Comparing two shapes by bounds, starting from 5 electrons in 4 orbitals of the radical B=[C]C

The radical C₂H₄B (SMILES B=[C]C, with its heavy atoms numbered from the left). Its heavy atoms lie along y. Bond lengths in Å: B–C2 1.35. We keep 5 electrons in 4 localized ROHF/def2-SVP orbitals of the doublet, and freeze the other 16. Filled in the mean field: 1 = σ(B–C2), 2 = πx(B–C2). Half filled: 3 = πz(B–C2). Empty: 4 = πx*(B–C2).
H = Σ h_pq E_pq + ½ Σ (pq|rs) (E_pq E_rs − δ_qr E_ps), where E_pq = a†_p↑ a_q↑ + a†_p↓ a_q↓. It is defined by these rounded integrals, in millihartree, with h_pq = h_qp and (pq|rs) = (qp|rs) = (rs|pq). Any others are small, and are set to zero.
h11 = −2884, h22 = −2107, h33 = −2097, h44 = −1747, h24 = 199
(11|11) = 693, (11|22) = 497, (11|33) = 498, (11|44) = 470, (22|22) = 445, (22|33) = 407, (22|44) = 425, (33|33) = 447, (33|44) = 393, (44|44) = 448
(12|12) = 75, (13|13) = 76, (14|14) = 25, (23|23) = 19, (24|24) = 114, (34|34) = 11
(11|24) = −49, (22|24) = −57, (33|24) = −55, (44|24) = −15
(12|14) = −8, (23|34) = −5

H′ is for the same electrons at another shape. The radical C₂H₄B (SMILES B=[C]C, with its heavy atoms numbered from the left), with its B–C2 bond stretched from 1.35 to 1.90 Å. Its heavy atoms lie along y. We keep 5 electrons in 4 localized ROHF/def2-SVP orbitals of the doublet, and freeze the other 16. Filled in the mean field: 1 = σ(B–C2), 2 = πx(B–C2). Half filled: 3 = pz(C2). Empty: 4 = πx*(B–C2).
H′ has the same form, plus the constant −1121 for the change in the energy of the nuclei and frozen electrons:
h11 = −2363, h22 = −1732, h33 = −1869, h44 = −1644, h24 = 233
(11|11) = 568, (11|22) = 404, (11|33) = 441, (11|44) = 415, (22|22) = 362, (22|33) = 356, (22|44) = 378, (33|33) = 478, (33|44) = 374, (44|44) = 413
(12|12) = 53, (13|13) = 58, (14|14) = 28, (23|23) = 15, (24|24) = 129, (34|34) = 13
(11|24) = −55, (22|24) = −35, (33|24) = −108, (44|24) = −33
(12|14) = −14, (23|34) = −11

What does the change of shape cost in the lowest doublet level? Bound it from both sides. Only the symmetries named below are compared. The answer is for these Hamiltonians, not the real molecule. The exact low levels and their states were computed first, by diagonalization. No proof relies on them, but they were used to pose the problem, and help to choose the symmetry, where to start, which bounds to try or keep and when to stop. A ket such as |2udu⟩ is the normalized, spin-adapted configuration with those occupations n1, n2, …, where u and d are single electrons that raise and lower the running spin by ½ (Condon–Shortley phases, creators in orbital order). Numbers are shown rounded, so 0.00 need not be exactly zero, and bounds are rounded outwards. Any number whose inputs aren't all shown comes from unrounded values, and a list of the lowest or largest may stop within a tie.

Setting up
Every term of H conserves the parity of n3 and of n1. E₁ ≤ E₂ ≤ … are the levels of H on the 5 doublet configurations of 5 electrons with n3 odd and n1 even.
Measure energies from ⟨22u0|H|22u0⟩ = 2h11 + 2h22 + h33 + (11|11) + (22|22) + 4(11|22) + 2(11|33) + 2(22|33) − 2(12|12) − (13|13) − (23|23) = −2·2884 − 2·2107 − 2097 + 693 + 445 + 4·497 + 2·498 + 2·407 − 2·75 − 76 − 19 = −7388. The mean field of |22u0⟩, F_pq = h_pq + Σ_r n_r [(pq|rr) − ½(pr|rq)], has F11 = −812, F22 = −345.5, F33 = −158.5 and F44 = 291.5, with the rest at most 0.5 in size.
The diagonal energies:
  |22u0⟩ at 0
  ⟨2udu|H|2udu⟩ = F44 − F22 − (22|44) + 1.5(23|23) + ½(24|24) = 291.5 + 345.5 − 425 + 1.5·19 + ½·114 = 297.5 (πx → πx*)
  ⟨2uud|H|2uud⟩ = F44 − F22 − (22|44) − ½(23|23) + 1.5(24|24) + (34|34) = 291.5 + 345.5 − 425 − ½·19 + 1.5·114 + 11 = 384.5
  |20u2⟩ at 695, |02u2⟩ at 1518
Every term of H′ conserves the parity of n3 and of n1. E′₁ ≤ E′₂ ≤ … are the levels of H′ on the 5 doublet configurations of 5 electrons with n3 odd and n1 even. In the working for a level of H′, every H and integral refers to H′. The mean field of |22u0⟩ in H′ has F11 = −628, F22 = −266.5, F33 = −109 and F44 = 152.5, with the rest at most 0.5 in size.
The diagonal energies:
  |22u0⟩ at 169
  ⟨2udu|H′|2udu⟩ = 169 + F44 − F22 − (22|44) + 1.5(23|23) + ½(24|24) = 169 + 152.5 + 266.5 − 378 + 1.5·15 + ½·129 = 297 (πx → πx*)
  ⟨2uud|H′|2uud⟩ = 169 + F44 − F22 − (22|44) − ½(23|23) + 1.5(24|24) + (34|34) = 169 + 152.5 + 266.5 − 378 − ½·15 + 1.5·129 + 13 = 409
  |20u2⟩ at 528, |02u2⟩ at 1107

Second-order estimates
A configuration with coupling r that lies Δ higher should lower a state by the gain √(Δ²/4 + r²) − Δ/2 ≈ r²/Δ. Summed gains give estimates but prove nothing:
  E₁ from |22u0⟩: 0 − 18 for |20u2⟩ (r = 114, Δ = 695) − 0.41 for |02u2⟩ (r = 25, Δ = 1518) − 0.082 for |2udu⟩ (r = −4.95, Δ = 297.5) − 0.035 for the rest = −19
  E′₁ from |22u0⟩: 169 − 42 for |20u2⟩ (r = 129, Δ = 359) − 0.99 for |2udu⟩ (r = −11.3, Δ = 128) − 0.84 for |02u2⟩ (r = 28, Δ = 938) − 0.22 for the rest = 125

A lower bound on E′₅
Bounds on E′₂, E′₃, E′₄ and E′₅ were sought with 255 choices of the squares to drop, and the one below was picked for a wide gap, favouring fewer states to follow. For any occupations ν, put ρ_pp = n_p − ν_p and, for p < q, ρ_pq = E_pq + E_qp. With a and b running over these pairs, H = c + Σ u_a ρ_a + W, where W = ½ Σ (a|b) ρ_a ρ_b and u_pq = h_pq + Σ_r [ν_r (pq|rr) − ½(pr|rq)]. Any part of W with a positive definite matrix is a sum of squares and can be dropped, as in Onsager's argument.
Take ν from |22u0⟩, so that u_pq = F_pq + ½ Σ_r (ν_r − 1)(pr|rq):
  u11 = −628 + ½(568 + 53 − 28) = −331.5
  u22 = −266.5 + ½(53 + 362 − 129) = −123.5
  u33 = −109 + ½(58 + 15 − 13) = −79
  u44 = 152.5 + ½(28 + 129 − 413) = 24.5
  u24 = −8.5
There W has the mean ½ Σ (pq|pq)⟨ρ_pq²⟩ = ½·58 + 28 + ½·15 + 129 + ½·13 = 200, so c = −31.
For a diagonal bound, keep back C = ½κ Σ (pp|qq) ρ_pp ρ_qq − ½η Σ ρ_pp² from W, and borrow ½ε ρ_pq² for each p < q, with ε large enough that the rest is positive definite given Σ ρ_pp = 0. Since ρ_pq is at most m = 2 − |n_p + n_q − 2| in size, H is at least the diagonal B = c + Σ u_pp ρ_pp + C − Σ |u_pq| m − ½ε Σ m². With κ = 0.8 and η = 10, an exact check allows ε = 5, and B is lowest in this sector for these occupations:
  2210, one doublet: −31 + 0 + 0 − 17 − 27.5 = −75.5
  2111, two doublets: −31 + 148 − 2.4 − 17 − 37.5 = 60.1
  2012, one doublet: −31 + 296 − 9.6 − 17 − 27.5 = 210.9
  0212, one doublet: −31 + 712 + 201.6 + 0 − 27.5 = 855.1
So E′₁ ≥ −76, E′₂ ≥ 60, E′₄ ≥ 210 and E′₅ ≥ 855.

Trial states for E′₁
The eigenvalues θ₁ ≤ θ₂ ≤ … of H in a trial space of selected configurations (Ritz values) bound the levels from above. Their unit vectors φ_k, with the largest coefficient positive, have residuals r_k = (H − θ_k)φ_k outside that space. Select |22u0⟩, |2udu⟩, |2uud⟩ and |20u2⟩, and follow four states. Their matrix's lower triangle:
  |22u0⟩: 169
  |2udu⟩: −11.3, 297
  |2uud⟩: 7.3, 100.5, 409
  |20u2⟩: 129, 11, −8.6, 528
Then θ = (124.9, 240.3, 468.0, 569.8) and |r|² = (104, 8.72, 352, 3520). Here φ₁ = 0.94|22u0⟩ − 0.31|20u2⟩ + 0.13|2udu⟩ − 0.08|2uud⟩; φ₂ = 0.85|2udu⟩ − 0.50|2uud⟩ − 0.15|22u0⟩ + 0.02|20u2⟩; φ₃ = 0.86|2uud⟩ + 0.51|2udu⟩ + 0.02|20u2⟩ + 0.01|22u0⟩; φ₄ = 0.95|20u2⟩ + 0.31|22u0⟩ − 0.03|2uud⟩ + 0.01|2udu⟩. Lehmann's bound is Temple's for m states at once. If level m + 1 is at least β > θ_m, then levels 1 to m are at least the eigenvalues, in order, of the matrix L_kl = θ_k δ_kl − r_k·r_l/√((β − θ_k)(β − θ_l)). With β = 855, L11 = 124.9017 − 104/730 = 124.759, L22 = 240.306 − 8.72/615 = 240.292, L33 = 467.988 − 352/387 = 467.08, L44 = 569.804 − 3520/285.2 = 557.46, L14 = −606/√(730·285.2) = −1.3, L24 = 175/√(615·285.2) = 0.42 and L34 = 1113/√(387·285.2) = 3.35. The other entries are no larger than the last three. Its eigenvalues give E′₁ ≥ 124.754, E′₂ ≥ 240.291, E′₃ ≥ 466.95 and E′₄ ≥ 557.5.

A lower bound on E₂
Bounds on E₂, E₃, E₄ and E₅ were sought with 255 choices of the squares to drop, and the one below was picked for a wide gap, favouring fewer states to follow.
Take ν from |22u0⟩, so that u_pq = F_pq + ½ Σ_r (ν_r − 1)(pr|rq):
  u11 = −812 + ½(693 + 75 − 25) = −440.5
  u22 = −345.5 + ½(75 + 445 − 114) = −142.5
  u33 = −158.5 + ½(76 + 19 − 11) = −116.5
  u44 = 291.5 + ½(25 + 114 − 448) = 137
  u24 = −0.5 + ½(−8 − 57 + 15) = −25.5
There W has the mean ½ Σ (pq|pq)⟨ρ_pq²⟩ = ½·76 + 25 + ½·19 + 114 + ½·11 = 192, so c = −192. The matrix (a|b) is positive definite, by an exact check, so W ≥ 0. That leaves the one-electron operator 1090.5 + Σ u_pq E_pq. Rotating the orbitals within each symmetry to diagonalize u turns its diagonal into −440.5, −144.8, −116.5 and 139.3. The lowest fillings in this sector:
  2210, one doublet: 1090.5 − 2·440.5 − 2·144.8 − 116.5 = −196.6
  2111, two doublets: −196.6 + 144.8 + 139.3 = 87.5
  2012, one doublet: −196.6 + 2·144.8 + 2·139.3 = 371.6
So E₁ ≥ −197 and E₂ ≥ 87.

A trial state for E₁
Let ψ be the normalized lowest state in a trial space of selected configurations, with the mean μ (an upper bound), the residual r = (H − μ)ψ and the variance σ² = |r|². Select |22u0⟩. Then μ = 0.0 and σ² = 13700. If the first level is E and the second is at least β > μ, then ⟨(H − E)(H − β)⟩ ≥ 0 gives Temple's bound E ≥ μ − σ²/(β − μ), whose last term is the loss. With β = 87, E₁ ≥ 0.0 − 13659/87 = −157. From here, aim for a window of at most 5 on E′₁ − E₁. Each addition cancels its share of σ², but brings new residuals.
Candidates to add:
  |20u2⟩ (πx² → πx*²): r = 114, Δ = 695, gain 18, share 95%
  |02u2⟩: r = 25, Δ = 1518, gain 0.41, share 5%
Add |20u2⟩, the best one of these for the window. Then μ = −18.22 and σ² = 314. So E₁ ≥ −18.22 − 314/105.2 = −21.21. Instead, |02u2⟩ gives μ = −0.4, σ² = 12750, E₁ ≥ −146.3.

Result
E′₁ lies in [124.754, 124.902] and E₁ lies in [−21.21, −18.22]. So the change in energy, E′₁ − E₁, is between 124.754 + 18.22 = 142.974 and 124.902 + 21.21 = 146.112, or in [375, 384] kJ/mol. Diagonalization gives E′₁ − E₁ = 143.54 (computed). The diagonal energies of |22u0⟩ in H′ and |22u0⟩ in H alone give 169, which is too high by at least 22.